Order of two Bloch levels at K in a hexagonal lattice with space group P6₃/mmc

A particle in the infinite continuum has H = −∇² + V, with

V = 0.6 C₁ + 0.2 C₂
C₁ = [sin x − sin y − sin(x − y)] sin z
C₂ = cos(2x − y) + cos(x − 2y) + cos(x + y)

The coordinates are the phases bᵢ·r of the cell's reciprocal basis, so ∇² = ∂x² + ∂x∂y + ∂y² + 0.25∂z², with energies in units of ħ²b₁²/2m. Reciprocal vectors G = (h, j, l) have integer entries, and |G|² = h² + hj + j² + 0.25l².

At Bloch vectors ±k, with k = (1/3, 1/3, 0), sector A is even under (x, y, z) → (−x, −x + y, z + π) and (x, y, −z + π), and odd under (−x + y, y, z). Sector B is even under (x, y, −z + π), and odd under (−x, −x + y, z + π) and (x, x − y, z). Bound their lowest levels, E_A and E_B, and Δ = E_B − E_A.

Bounds are rounded outwards (lower ones down, upper ones up), and each term in a sum's upper bound is rounded up. Percentages, and bounds on Δ for this V, come from the printed numbers.

Term by term V ≥ −(0.6×3 + 0.2×3) = −2.4, and subdividing the cell proves V ≥ v = −1.01.

Sector A has symmetrized waves of kinetic energy 1/3, 4/3, 4/3, …, of which six are needed.

function | kinetic energy t | mean square
f₁ = sin(2x/3 − y/3) − sin(x/3 − 2y/3) − sin(x/3 + y/3) | 1/3 | 3/2
f₂ = sin(4x/3 − 2y/3) − sin(2x/3 − 4y/3) − sin(2x/3 + 2y/3) | 4/3 | 3/2
f₃ = sin(5x/3 − 4y/3) + sin(5x/3 − y/3) − sin(4x/3 − 5y/3) − sin(4x/3 + y/3) − sin(x/3 − 5y/3) − sin(x/3 + 4y/3) | 7/3 | 3
f₄ = [cos(5x/3 − 4y/3) − cos(5x/3 − y/3) − cos(4x/3 − 5y/3) + cos(4x/3 + y/3) + cos(x/3 − 5y/3) − cos(x/3 + 4y/3)] sin z | 31/12 | 3/2
f₅ = sin(7x/3 − 5y/3) + sin(7x/3 − 2y/3) − sin(5x/3 − 7y/3) − sin(5x/3 + 2y/3) − sin(2x/3 − 7y/3) − sin(2x/3 + 5y/3) | 13/3 | 3
f₆ = sin(8x/3 − 4y/3) − sin(4x/3 − 8y/3) − sin(4x/3 + 4y/3) | 16/3 | 3/2

C₁f₁ = (1/2) f₄
C₂f₁ = −(1/2) f₂ + (1/2) f₃ − (1/2) f₅ + (1/2) f₆
Vf₁ = −0.1 f₂ + 0.1 f₃ + 0.3 f₄ − 0.1 f₅ + 0.1 f₆

So f₁ has energy θ = 1/3, and squared couplings (after normalization) w₂ = 0.1² = 0.01, w₃ = 0.1²×2 = 0.02, w₄ = 0.3² = 0.09, w₅ = 0.1²×2 = 0.02 and w₆ = 0.1² = 0.01. Orthogonal to f₁, H ≥ t + v ≥ 4/3 − 1.01 = 97/300. By the Schur complement, any E below 97/300 with Σ w/(t + v − E) ≤ θ − E is a lower bound. At E = 0.17 the sum is 0.01/(23/150) + 0.02/(173/150) + 0.09/(421/300) + 0.02/(473/150) + 0.01/(623/150) ≤ 0.066 + 0.018 + 0.065 + 0.007 + 0.003 = 0.159, and θ − E = 49/300, so E_A ≥ 0.17. Temple's inequality gives nothing from f₁, since 97/300, the bound on the sector's second level, doesn't exceed θ. V averages 0 in f₄, so f₁ + u f₄ has energy (1/3 + 0.6 u + (31/12) u²)/(1 + u²), and u = −0.13 gives E_A ≤ 0.30.

Sector B starts at t = 1/3, 7/12, 7/12, …, of which 13 are needed.

function | t | mean square
g₁ = cos(2x/3 − y/3) − cos(x/3 + y/3) | 1/3 | 1
g₂ = sin(2x/3 − y/3) sin z − sin(x/3 + y/3) sin z | 7/12 | 1/2
g₃ = sin(x/3 − 2y/3) sin z | 7/12 | 1/4
g₄ = cos(4x/3 − 2y/3) − cos(2x/3 + 2y/3) | 4/3 | 1
g₅ = sin(4x/3 − 2y/3) sin z − sin(2x/3 + 2y/3) sin z | 19/12 | 1/2
g₆ = sin(2x/3 − 4y/3) sin z | 19/12 | 1/4
g₇ = cos(5x/3 − 4y/3) − cos(x/3 + 4y/3) | 7/3 | 1
g₈ = cos(4x/3 − 5y/3) − cos(x/3 − 5y/3) | 7/3 | 1
g₉ = sin(5x/3 − y/3) sin z − sin(4x/3 + y/3) sin z | 31/12 | 1/2
g₁₀ = sin(5x/3 − 4y/3) sin z − sin(x/3 + 4y/3) sin z | 31/12 | 1/2
g₁₁ = cos(7x/3 − 2y/3) − cos(5x/3 + 2y/3) | 13/3 | 1
g₁₂ = cos(5x/3 − 7y/3) − cos(2x/3 − 7y/3) | 13/3 | 1
g₁₃ = cos(8x/3 − 4y/3) − cos(4x/3 + 4y/3) | 16/3 | 1

C₁g₁ = −(1/2) g₂ − g₃ + (1/2) g₅ + g₆ + (1/2) g₉ − (1/2) g₁₀
C₂g₁ = (1/2) g₄ − (1/2) g₇ − (1/2) g₈ − (1/2) g₁₁ + (1/2) g₁₂ + (1/2) g₁₃
Vg₁ = −0.3 g₂ − 0.6 g₃ + 0.1 g₄ + 0.3 g₅ + 0.6 g₆ − 0.1 g₇ − 0.1 g₈ + 0.3 g₉ − 0.3 g₁₀ − 0.1 g₁₁ + 0.1 g₁₂ + 0.1 g₁₃

Here θ = 1/3, and w₂ = 0.3²/2 = 0.045, w₃ = 0.6²/4 = 0.09, w₄ = 0.1² = 0.01, w₅ = 0.3²/2 = 0.045, w₆ = 0.6²/4 = 0.09, w₇ = 0.1² = 0.01, w₈ = 0.1² = 0.01, w₉ = 0.3²/2 = 0.045, w₁₀ = 0.3²/2 = 0.045, w₁₁ = 0.1² = 0.01, w₁₂ = 0.1² = 0.01 and w₁₃ = 0.1² = 0.01. E must stay below 7/12 − 1.01 = −32/75. At E = −0.61 the sum is 0.135/(11/60) + 0.01/(14/15) + 0.135/(71/60) + 0.02/(29/15) + 0.09/(131/60) + 0.02/(59/15) + 0.01/(74/15) ≤ 0.737 + 0.011 + 0.115 + 0.011 + 0.042 + 0.006 + 0.003 = 0.925, and θ − E = 283/300, so E_B ≥ −0.61. Temple fails, as −32/75 ≤ θ. V averages 0 in g₃, so g₁ + u g₃ has energy (1/3 − 0.3 u + (7/48) u²)/(1 + 0.25 u²), and u = 1.3 gives E_B ≤ 0.14.

So far −0.91 ≤ Δ ≤ −0.03, which already puts B lower. Now let P project on a sector's n functions of least kinetic energy, listed above or not. Ritz's upper bound ignores the rest. Schur's lower bound keeps the couplings to them, but lowers V to −1.01 among them. Aronszajn's lowers W = V + 1.01 ≥ 0 to WP(PWP)⁻¹PW, and also bounds the second level, which Temple's inequality needs.

sector | n | Ritz (upper) | Schur | Aronszajn | Temple | (upper − best lower)/splitting | time
A | 1 | 0.34 | 0.17 | 0.19 | no bound | 50% | 5 ms
A | 3 | 0.324 | 0.215 | 0.230 | 0.122 | 31% | 4 ms
A | 7 | 0.2625 | 0.2581 | 0.2582 | 0.2465 | 1.4% | 5 ms
A | 17 | 0.25938 | 0.25918 | 0.25918 | 0.25787 | 0.066% | 5 ms
A | 38 | 0.2592121 | 0.2592104 | 0.2592105 | 0.2591920 | 0.00053% | 8 ms
B | 1 | 0.34 | −0.61 | −0.47 | no bound | 268% | 6 ms
B | 3 | 0.08 | −0.17 | −0.11 | −1.84 | 63% | 6 ms
B | 7 | −0.007 | −0.064 | −0.057 | −0.241 | 17% | 7 ms
B | 16 | −0.034 | −0.046 | −0.045 | −0.098 | 3.6% | 7 ms
B | 36 | −0.04190 | −0.04267 | −0.04265 | −0.04997 | 0.25% | 11 ms
B | 81 | −0.042541 | −0.042562 | −0.042561 | −0.042904 | 0.0066% | 24 ms
B | 185 | −0.04255930 | −0.04255937 | −0.04255937 | −0.04256122 | 2.3×10⁻⁵% | 87 ms

Hence −0.30177147 ≤ Δ ≤ −0.30176980, and B is lower. Among all the levels at this k (uncertified), E_A is band 3 and E_B is shared by bands 1 and 2.

First-order perturbation theory gives Δ = 0, missing the splitting. Second order gives 1/3 − 0.01/1 − 0.02/2 − 0.09/2.25 − 0.02/4 − 0.01/5 ≈ 0.26633 for A, which is provably too high, by about 2.4% of |Δ|. For B it gives 1/3 − 0.135/0.25 − 0.01/1 − 0.135/1.25 − 0.02/2 − 0.09/2.25 − 0.02/4 − 0.01/5 ≈ −0.38167, which is provably too low, by about 112% of |Δ|.

By Hellmann–Feynman, ⟨C⟩ is a level's slope in that term's amplitude. Every term has mean 0 in f₁ and g₁. The means in the converged states are uncertified, and the last column is proved.

term | mean in state A | in state B | Δ without the term
C₁ | −0.18 | −1.02 | [−0.000001, 0.000001]
C₂ | −0.25 | 0.27 | [−0.416, −0.415]